Ground-state conditions that use the Hamiltonian: one C–C σ bond and two C–N π bonds of cyanogen with its C2–C3 bond stretched to 2.65 Å

Cyanogen (C₂N₂, SMILES N#CC#N, with its heavy atoms numbered from the left), with its C2–C3 bond stretched from 1.38 to 2.65 Å. It lies along z. Bond lengths in Å: N1–C2, C3–N4 1.15. We keep 6 electrons in 6 localized RHF/6-31G orbitals, and freeze the other 20. Filled in the mean field: 1 = πy(N1–C2), 2 = πx(C3–N4), 3 = σ(C2–C3). Empty: 4 = σ*(C2–C3), 5 = πy*(N1–C2), 6 = πx*(C3–N4).

H = Σ h_pq E_pq + ½ Σ (pq|rs)(E_pq E_rs − δ_qr E_ps), where E_pq = a_p†a_q + b_p†b_q, and a and b annihilate up and down electrons. Our bounds are for this finite model, defined by these rounded integrals, with h_pq = h_qp, (pq|rs) = (qp|rs) = (rs|pq) and all others zero. All energies are in millihartree.
h11 = −1930, h22 = −1930, h33 = −2215, h44 = −2109, h55 = −1588, h66 = −1588, h15 = 149, h26 = −149
(11|11) = 528, (11|22) = 137, (11|33) = 296, (11|44) = 315, (11|55) = 531, (11|66) = 143, (22|22) = 528, (22|33) = 296, (22|44) = 315, (22|55) = 143, (22|66) = 531, (33|33) = 467, (33|44) = 472, (33|55) = 323, (33|66) = 323, (44|44) = 497, (44|55) = 344, (44|66) = 344, (55|55) = 556, (55|66) = 150, (66|66) = 556
(13|13) = 14, (14|14) = 13, (15|15) = 164, (23|23) = 14, (24|24) = 13, (26|26) = 164, (34|34) = 182, (35|35) = 25, (36|36) = 25, (45|45) = 23, (46|46) = 23
(11|15) = 37, (11|26) = 21, (11|34) = 110, (22|15) = −21, (22|26) = −37, (22|34) = −110, (33|15) = −80, (33|26) = 80, (44|15) = −79, (44|26) = 79, (55|15) = 24, (55|26) = 23, (55|34) = 125, (66|15) = −23, (66|26) = −24, (66|34) = −125
(13|14) = 13, (13|35) = −17, (13|45) = −17, (14|35) = −16, (14|45) = −15, (15|26) = −6, (15|34) = −44, (23|24) = −13, (23|36) = 17, (23|46) = −17, (24|36) = −16, (24|46) = 15, (26|34) = −44, (35|45) = 23, (36|46) = −23

We want to raise a lower bound on the energy E of the lowest singlet by using that it is an eigenstate, and not just any state. The variational 2-RDM (two-electron reduced density matrix) lower bound, or bootstrap, is a semidefinite program. Its unknowns are the one- and two-body moments (expectation values), and it minimizes ⟨H⟩ under conditions that the true state meets. The moments that it finds, the minimizer, need not be those of any state. They can be taken real, and averaged over spin rotations and the changes of orbitals' signs that leave H unchanged. They obey the sum rules ⟨N⟩ = 6, ⟨E_pq N⟩ = 6⟨E_pq⟩ and ⟨S²⟩ = 0, with ⟨b_p†a_q S₊⟩ = 0 since S₊ = Σ a_p†b_p annihilates a singlet. The usual conditions are ⟨O†O⟩ ≥ 0 for every O that removes two electrons (the P condition), adds two (Q) or moves one (G), and each splits into a singlet and a triplet block by the spin of O. We first tried the removal, attachment and spin-flip conditions below on top of P, Q and G, with thresholds just under the exact ones, but together they closed under 1% of the gap. So, to give them more to do, we start with G alone. At each step we try further conditions, going on to larger ones, up to a limit, if none gains much. We shortlist them by their results, and from that list keep the cheapest that gains at least two thirds as much as the best.

For orbital 1, say, α1 = a1†a1, β1 = b1†b1, α1′ = 1 − α1, n1 = E11, m1 = 2 − n1, S1 is its spin, and z1, s1 and d1 project on zero, single and double occupation. A configuration lists the number of electrons in each orbital. The upper bound comes from a trial state, here the lowest singlet eigenvector, at −7911.947. Its main configurations, with their weights rounded down, are 222000 79.1%, 220200 11.6%, 022020 2.9%, 202002 2.9%, 121110 1.0%, 211101 1.0%. Numbers are computed in floating point unless they are called proved. Proved bounds are rounded outwards. Unproved energies and gains can be off by 1 in their last digit, as we round them so that they add up. Working uses the printed numbers, an expectation value given without working uses the unrounded moments, and a 0 may be a small number rounded.

If O takes the state into sectors whose energies are all at least E + Δ, then ⟨O†[H, O]⟩ ≥ Δ⟨O†O⟩. With O a combination of single annihilators (removal) or creators (attachment), this is a matrix condition on the two-body moments, as in the extended Koopmans theorem. For spin flips, O is a combination of the a_p†b_q, and we add the same inequality for O†, which cancels the three-body terms.

We need proved thresholds Δ. The trial state proves E ≤ −7911.946, and P, Q and G prove these bounds on the neighbouring sectors, all rounded outwards.
Removing an electron gives a doublet, at least −7402.140. So removal energies are at least −7402.140 − (−7911.946) ≥ 509.
Adding an electron gives a doublet, at least −7981.384. So attachment energies are at least −7981.384 − (−7911.946) ≥ −70.
Flipping a spin gives a triplet, at least −7861.566. So spin-flip energies are at least −7861.566 − (−7911.946) ≥ 50.

Step 1. G alone gives −7943.397, which leaves a gap of 31.450. We show a few of the moments, rounded, in units of 10⁻³. We mostly pick ones that differ a lot from the trial state's, or that a test below depends on.
moment | meaning | trial state | minimizer
m1 | holes in πy(N1–C2) | 83 | 185
m1n4 | holes in πy(N1–C2) times electrons in σ*(C2–C3) | 32 | 254
m2n6 | holes in πx(C3–N4) times electrons in πx*(C3–N4) | 154 | 205
S1·S2 | spin correlation of πy(N1–C2) and πx(C3–N4) | 0 | −83
E42² | a pair from πx(C3–N4) to σ*(C2–C3) | −15 | −411
E51² | a pair from πy(N1–C2) to πy*(N1–C2) | −368 | −430
E62² | a pair from πx(C3–N4) to πx*(C3–N4) | −368 | −430
Against the trial state, the minimizer changes the terms of H that move no electrons by +12.34. Among the others, it saves most on moving a pair from πy(N1–C2) to πy*(N1–C2) (−10.06), then a pair from πx(C3–N4) to πx*(C3–N4) (−10.06), then a pair from σ(C2–C3) to πy*(N1–C2) (−6.83).
With K = n4 + n5 + n6 electrons excited, ⟨K(K − 1)⟩/⟨K⟩ would be 1 for double excitations alone. It is 1.22 in the trial state and 2.00 in the minimizer, whose excitations come in larger bunches.

The largest Δ at which each condition holds in the trial state is 578 for removal, −29 for attachment and 76 for spin flips, and in the minimizer 588, −13 and 14. That leaves out the eigenvectors of the right-hand side's matrix with eigenvalues under 0.0001.

At each step we search separately for broken removal, attachment and spin-flip inequalities, and reserve up to two numbered tests for them in this step, and up to one in each later step, even if other kinds of test promise more. To find the other numbered tests, we scan thousands of simple inequalities at the minimizer, and pick a few that it breaks, favouring short ones with a large estimated gain.

(1) This tests the energy of flipping a spin in πy(N1–C2) and πx(C3–N4), with O = −a1†b1 + a2†b2. We write out the commutator's largest terms, with the moments as plain numbers, and add the others last.
⟨[O†, [H, O]]⟩ = ⟨44 E51E43 + 44 E62E43 + 44 E51E34 + 44 E62E34 − 79 E62n4 + 79 E51n4 + (104/3) E42E23 + …⟩ = 44(0.0714) + 44(0.0714) + 44(−0.04) + 44(−0.04) − 79(−0.0206) + 79(0.0206) + (104/3)(0.035) + (−0.47) ≈ 6.76
⟨O†O + OO†⟩ = ⟨m1 + m2 − 2 z1 − 2 z2 − (8/3) S1·S2⟩ = 0.4567
With Δ = 50, ⟨[O†, [H, O]]⟩ − Δ⟨O†O + OO†⟩ = 6.76 − 50(0.4567) = −16.075, which is impossible. The trial state gives 10.43. Mixing in 16.075/26.505 ≈ 61% of the trial state would repair it, so alone it can close at most that much of the gap.

Erdahl's T1 condition is ⟨O†O + OO†⟩ ≥ 0 for any sum O of products of three annihilators. The three-body terms cancel.
(2) This tests the amplitude for moving a pair from πx(C3–N4) to σ*(C2–C3) with the T1 operators u = a2b2a6 and v = a4b4a6, writing (u,v) for ⟨u†v + vu†⟩.
(u,u) = ⟨α2β2α6 + α2′β2′α6′⟩ = ⟨α6 + α2′β2′ − α2′α6 − β2′α6⟩ = 44 + 34 − 52 − 51 = −25, which is already impossible
(v,v) = ⟨α4β4α6 + α4′β4′α6′⟩ = ⟨1 − α4 − β4 − α6 + α4β4 + α4α6 + β4α6⟩ = 1000 − 204 − 204 − 44 + 176 + 36 + 42 = 802
(u,v) = ⟨a4†b4†b2a2⟩ = −206
For O = 6u + v, (O,O) = 36(−25) + 802 + 12(−206) = −2570, which is impossible. The trial state gives 739.

Three sets in braces give the orbitals for each of O's three factors. We can ask that a few orbitals have a positive reduced density matrix, with only the electron numbers and spins that the other orbitals can complete. Its higher moments are new unknowns, shared with any other condition on those orbitals.
A condition's cost is its number of Lagrange multipliers: one for an equation or inequality, and r(r + 1)/2 for each spin block with r rows, which makes 2034 for P, Q and G. Its least eigenvalue is that of its matrix at the current minimizer, in the moments' units, with a row for each distinct product of operators. Its gain is the rise in the bound when we add it and solve again. A density matrix has a row for each allowed state. Higher moments are chosen to make the least eigenvalue as large as possible, even where kept conditions share them.
To search for good orbitals for a type of condition, we estimate the gains of many choices, solve with up to three of the most promising, and list the best. Other candidates may just take the orbitals of a numbered test. In all we solve with 13 conditions, and list 11.
condition | cost | least eigenvalue | gain
(1) alone | 1 | – | 1.075
T1 on {6}{2,4}{2,4} | 11 | −73 | 3.526
removal energies ≥ 509 | 21 | – | 0.000
attachment energies ≥ −70 | 21 | – | 0.000
density matrix of {3,4,5} | 105 | −6.5 | 13.747
triplet P | 120 | −9.3 | 2.843
triplet Q | 120 | −36 | 4.412
T1 on {1,4}{2,3}{5,6} | 172 | −31 | 3.393
singlet Q | 231 | −168 | 15.471
singlet P | 231 | −151 | 14.892
spin-flip energies ≥ 50 | 666 | – | 1.228
We keep the density matrix of {3,4,5}, and the gap falls to 17.703.

Step 2.
moment | meaning | trial state | minimizer
m2n4 | holes in πx(C3–N4) times electrons in σ*(C2–C3) | 32 | 181
n4n6 | electrons in σ*(C2–C3) times electrons in πx*(C3–N4) | 32 | 173
E42² | a pair from πx(C3–N4) to σ*(C2–C3) | −15 | −303
E62² | a pair from πx(C3–N4) to πx*(C3–N4) | −368 | −426
E63² | a pair from σ(C2–C3) to πx*(C3–N4) | −18 | −338
⟨K(K − 1)⟩/⟨K⟩ is 1.87, against 1.22 in the trial state.

(3) This tests the amplitude for moving a pair from σ(C2–C3) to σ*(C2–C3) with the Q operators u = a3†b3†, v = a4†b4† and w = a6†b6†.
⟨u†u⟩ = ⟨α3′β3′⟩ = 131
⟨v†v⟩ = ⟨α4′β4′⟩ = ⟨1 − α4 − β4 + α4β4⟩ = 1000 − 146 − 146 + 132 = 840
⟨w†w⟩ = ⟨α6′β6′⟩ = ⟨1 − α6 − β6 + α6β6⟩ = 1000 − 49 − 49 + 47 = 949
⟨u†v⟩ = ⟨a4†b4†b3a3⟩ = −331
⟨u†w⟩ = ⟨a6†b6†b3a3⟩ = −169
⟨v†w⟩ = ⟨a6†b6†b4a4⟩ = 7
For O = 8u + 3v + w, ⟨O†O⟩ = 64(131) + 9(840) + 949 + 48(−331) + 16(−169) + 6(7) = −1657, which is impossible. The trial state gives 854.

T2 is like T1, but for products of a creator followed by two annihilators.
(4) This tests the amplitude for moving a pair from πx(C3–N4) to σ*(C2–C3) with the T2 operators u = b4†a2a6, v = b2†a2a4 and w = b2†a4a6.
(u,u) = ⟨α2β4′α6 + α2′β4α6′⟩ = ⟨α6 + α2′β4 − α2′α6 − β4α6⟩ = 49 + 43 − 50 − 45 = −3, which is already impossible
(v,v) = ⟨α2β2′α4 + α2′β2α4′⟩ = ⟨α2′ − α2′β2′ − α2′α4 + β2′α4⟩ = 54 − 49 − 48 + 43 = 0
(w,w) = ⟨β2′α4α6 + β2α4′α6′⟩ = ⟨1 − β2′ − α4 − α6 + β2′α4 + β2′α6 + α4α6⟩ = 1000 − 54 − 146 − 49 + 43 + 49 + 42 = 885
(u,v) = ⟨−a4†b4†b2a6⟩ = −4
(u,w) = ⟨−a4†b4†b2a2⟩ = 152
(v,w) = ⟨a6†a2 − a6†a2β2′ − a6†a2α4⟩ = 1 − (−2) − 1 = 2
For O = 8u + 2v − w, (O,O) = 64(−3) + 4(0) + 885 + 32(−4) − 16(152) − 4(2) = −1875, which is impossible. The trial state gives 717. So alone it can close at most 1875/2592 ≈ 72% of the gap.

The stability condition is ⟨[O†, [H, O]]⟩ ≥ 0 for every combination O of the E_pq, which keeps N and S and so can't lower the energy.
We solve with 18 conditions, and list 13. From a long list like this one we also drop some at random, but never the best of all.
condition | cost | least eigenvalue | gain
(4) alone | 1 | – | 1.104
removal energies ≥ 509 | 21 | – | 0.000
attachment energies ≥ −70 | 21 | – | 0.000
density matrix of {3,4,6} | 105 | −8.1 | 4.477
(4) for every choice of orbitals | 120 | – | 2.734
triplet Q | 120 | −4.5 | 0.274
triplet P | 120 | −5.2 | 0.834
(3) for every choice of orbitals | 120 | – | 1.431
T1 on {2,6}{2,3,4}{3,4,6} | 181 | −76 | 9.012
singlet Q | 231 | −90 | 5.553
singlet P | 231 | −102 | 6.798
stability condition | 666 | – | 0.000
spin-flip energies ≥ 50 | 666 | – | 0.000
The last addition has cut the gain of triplet Q from 4.412 to 0.274. We keep T1 on {2,6}{2,3,4}{3,4,6}, and the gap falls to 8.691.

Step 3. The unit is now 10⁻⁴.
moment | meaning | trial state | minimizer
m3 | holes in σ(C2–C3) | 2743 | 2617
m1n5 | holes in πy(N1–C2) times electrons in πy*(N1–C2) | 1538 | 1855
S1·S3 | spin correlation of πy(N1–C2) and σ(C2–C3) | −78 | 38
S4·S5 | spin correlation of σ*(C2–C3) and πy*(N1–C2) | −78 | −17
E51² | a pair from πy(N1–C2) to πy*(N1–C2) | −3684 | −4022

(5) The spin of πx(C3–N4) can couple to σ(C2–C3) only while that holds one electron, and S2·S3 is −¾ in a singlet and ¼ in a triplet. So S2·S3 ≥ −¾ s3.
⟨¾ s3 + S2·S3⟩ = ¾(93) + (−101) ≈ −31, which is impossible. The trial state gives 87. So alone it can close at most 31/118 ≈ 26% of the gap.

(6) X = α1′ + β3′ − β5 takes integer values, so X(X − 1) ≥ 0.
⟨½X(X − 1)⟩ = ⟨β5 + α1′β3′ − α1′β5 − β3′β5⟩ = 450 + 74 − 466 − 87 = −29, which is impossible. The trial state gives 42. So alone it can close at most 29/71 ≈ 41% of the gap.

We solve with 15 conditions, and list 12.
condition | cost | least eigenvalue | gain
(6) alone | 1 | – | 0.308
(5) alone | 1 | – | 0.248
removal energies ≥ 509 | 21 | – | 0.000
attachment energies ≥ −70 | 21 | – | 0.000
T1 on {1,5}{1,5}{3,4} | 39 | −187 | 2.459
density matrix of {1,4,5} | 105 | −12 | 0.932
density matrix of {1,3,5} | 105 | −4.0 | 0.856
triplet Q | 120 | −48 | 0.208
triplet P | 120 | −43 | 0.311
singlet P | 231 | −155 | 2.868
singlet Q | 231 | −163 | 2.195
spin-flip energies ≥ 50 | 666 | – | 0.000
We keep T1 on {1,5}{1,5}{3,4}, and the gap falls to 6.232.

Step 4.
moment | meaning | trial state | minimizer
d5 | πy*(N1–C2) doubly occupied | 357 | 373
m1n4 | holes in πy(N1–C2) times electrons in σ*(C2–C3) | 320 | 788
m1n5 | holes in πy(N1–C2) times electrons in πy*(N1–C2) | 1538 | 1695
n4n5 | electrons in σ*(C2–C3) times electrons in πy*(N1–C2) | 317 | 661
E51² | a pair from πy(N1–C2) to πy*(N1–C2) | −3684 | −3900
Against the trial state, the minimizer changes the terms of H that move no electrons by +5.05. Among the others, it saves most on moving a pair from πy(N1–C2) to πy*(N1–C2) (−3.55), then a pair from πy(N1–C2) to σ*(C2–C3) (−2.74), then two electrons from πx(C3–N4) and σ(C2–C3) to σ*(C2–C3) and πx*(C3–N4) (−2.64).

(7) X = m1 − n5, or 2 less the electrons in πy(N1–C2) and πy*(N1–C2), takes integer values, so X² ≥ X.
⟨X⟩ = ⟨m1 − n5⟩ = 964 − 869 = 95
⟨X²⟩ = ⟨m1 + n5 + 2 z1 + 2 d5 − 2 m1n5⟩ = 964 + 869 + 2(420) + 2(373) − 2(1695) = 29
⟨½X(X − 1)⟩ = ½(29) − ½(95) = −33, which is impossible. The trial state gives 3.4.

We solve with 14 conditions, and list 11.
condition | cost | least eigenvalue | gain
density matrix of {1,5} | 15 | −6.9 | 0.308
(7) for every choice of orbitals | 15 | – | 0.247
attachment energies ≥ −70 | 21 | – | 0.000
removal energies ≥ 509 | 21 | – | 0.000
density matrix of {1,4,5} | 105 | −17 | 1.720
triplet Q | 120 | −35 | 0.100
triplet P | 120 | −35 | 0.142
T1 on {4,5}{1,3,4}{1,3,5} | 181 | −386 | 2.954
singlet Q | 231 | −436 | 2.913
singlet P | 231 | −259 | 2.751
spin-flip energies ≥ 50 | 666 | – | 0.000
The last addition has raised the gain of the density matrix of {1,4,5} from 0.932 to 1.720. We keep T1 on {4,5}{1,3,4}{1,3,5}, and the gap falls to 3.278.

Step 5.
moment | meaning | trial state | minimizer
m2 | holes in πx(C3–N4) | 827 | 965
m3 | holes in σ(C2–C3) | 2743 | 2613
m2n4 | holes in πx(C3–N4) times electrons in σ*(C2–C3) | 320 | 545
E63² | a pair from σ(C2–C3) to πx*(C3–N4) | −185 | −854
E51E43 | electrons from πy(N1–C2) to πy*(N1–C2) and from σ(C2–C3) to σ*(C2–C3) | 645 | 1032

(8) This tests the amplitude for moving two electrons from πy(N1–C2) and σ*(C2–C3) to σ(C2–C3) and πy*(N1–C2) with the T2 operators u = b3†a3b4, v = b1†a3b5, w = b2†a3b6 and x = b3†a1b5.
(u,u) = ⟨α3β3′β4 + α3′β3β4′⟩ = ⟨α3′ − α3′β3′ − α3′β4 + β3′β4⟩ = 88
(v,v) = ⟨β1′α3β5 + β1α3′β5′⟩ = ⟨α3′ − β1′α3′ + β1′β5 − α3′β5⟩ = 1560
(w,w) = ⟨β2′α3β6 + β2α3′β6′⟩ = ⟨α3′ − β2′α3′ + β2′β6 − α3′β6⟩ = 1527
(x,x) = ⟨α1β3′β5 + α1′β3β5′⟩ = ⟨α1′ − α1′β3′ − α1′β5 + β3′β5⟩ = 30
(u,v) = ⟨−b3†b5†b4b1⟩ = −286
(u,w) = ⟨−b3†b6†b4b2⟩ = −280
(u,x) = ⟨a1†b5†b4a3⟩ = 11
(v,w) = ⟨−b1†b6†b5b2⟩ = 2
(v,x) = ⟨−a3†b3†b1a1⟩ = −53
(w,x) = 0
For O = 17u + 3v + 3w − x, (O,O) = 289(88) + 9(1560) + 9(1527) + 30 + 102(−286) + 102(−280) − 34(11) + 18(2) − 6(−53) − 6(0) = −4507, which is impossible. The trial state gives 5962. So alone it can close at most 4507/10469 ≈ 43% of the gap.

(9) This tests the amplitude for moving a pair from πx(C3–N4) to πx*(C3–N4) with the P operators u = a6b6, v = a2b2 and w = a3b3.
⟨u†u⟩ = ⟨α6β6⟩ = 342
⟨v†v⟩ = ⟨α2β2⟩ = ⟨1 − α2′ − β2′ + α2′β2′⟩ = 10000 − 483 − 483 + 386 = 9420
⟨w†w⟩ = ⟨α3β3⟩ = ⟨1 − α3′ − β3′ + α3′β3′⟩ = 10000 − 1306 − 1306 + 1195 = 8583
⟨u†v⟩ = ⟨a6†b6†b2a2⟩ = −1863
⟨u†w⟩ = ⟨a6†b6†b3a3⟩ = −427
⟨v†w⟩ = ⟨a3†b3†b2a2⟩ = 90
For O = 20u + 4v + w, ⟨O†O⟩ = 400(342) + 16(9420) + 8583 + 160(−1863) + 40(−427) + 8(90) = −18337, which is impossible. The trial state gives 5805. So alone it can close at most 18337/24142 ≈ 76% of the gap.

We solve with 17 conditions, and list 12.
condition | cost | least eigenvalue | gain
(8) alone | 1 | – | 0.097
(9) alone | 1 | – | 0.272
(8) with any coefficients | 10 | −15 | 0.097
density matrix of {1,5} | 15 | −7.1 | 0.263
removal energies ≥ 509 | 21 | – | 0.000
attachment energies ≥ −70 | 21 | – | 0.000
density matrix of {2,3,6} | 105 | −2.9 | 0.573
triplet Q | 120 | 17 | 0.000
triplet P | 120 | −14 | 0.003
singlet Q | 231 | −106 | 0.941
singlet P | 231 | −102 | 1.418
spin-flip energies ≥ 50 | 666 | – | 0.000
We keep singlet P, and the gap falls to 1.860.

How much does the threshold matter? The least spin-flip energy, from the sectors' lowest eigenvalues, is 75.9. We impose the spin-flip condition with several thresholds, valid or not.
Δ | bound at the start | with our other additions
0 | −7943.397 | −7913.807
50 | −7942.169 | −7913.807
81 | −7941.310 | −7913.651
106 | −7919.388 | −7849.925
176 | over 100 above the trial state | over 100 above the trial state
From Δ = 106 on, a result lies above the trial state's −7911.947. So a threshold that is only guessed can give a false bound.

T2′ extends T2 by letting each of its two squares add its own single annihilators, on any of the same orbitals, to O.
Our five additions cost 737. Leaving out each addition in turn would lose 2.391, 5.094, 0.172, 1.621 and 1.418. For comparison, P, Q and G leave 9.604 alone, or 0.211 with all of T2′.

For the conditions that we kept, the Lagrange multipliers write H as a constant plus terms with nonnegative expectation values (a sum-of-squares certificate, too long to print). Rounding them and the trial state, checking in exact arithmetic and rounding the result outwards proves −7913.807 ≤ E ≤ −7911.946.
Evaluating the certificate in the trial state shows where the remaining gap is, rounded so as to add up: 1.007 in G, 0.222 in the density matrix of {3,4,5}, 0.336 in T1 on {2,6}{2,3,4}{3,4,6}, 0.061 in T1 on {1,5}{1,5}{3,4}, 0.076 in T1 on {4,5}{1,3,4}{1,3,5} and 0.158 in singlet P.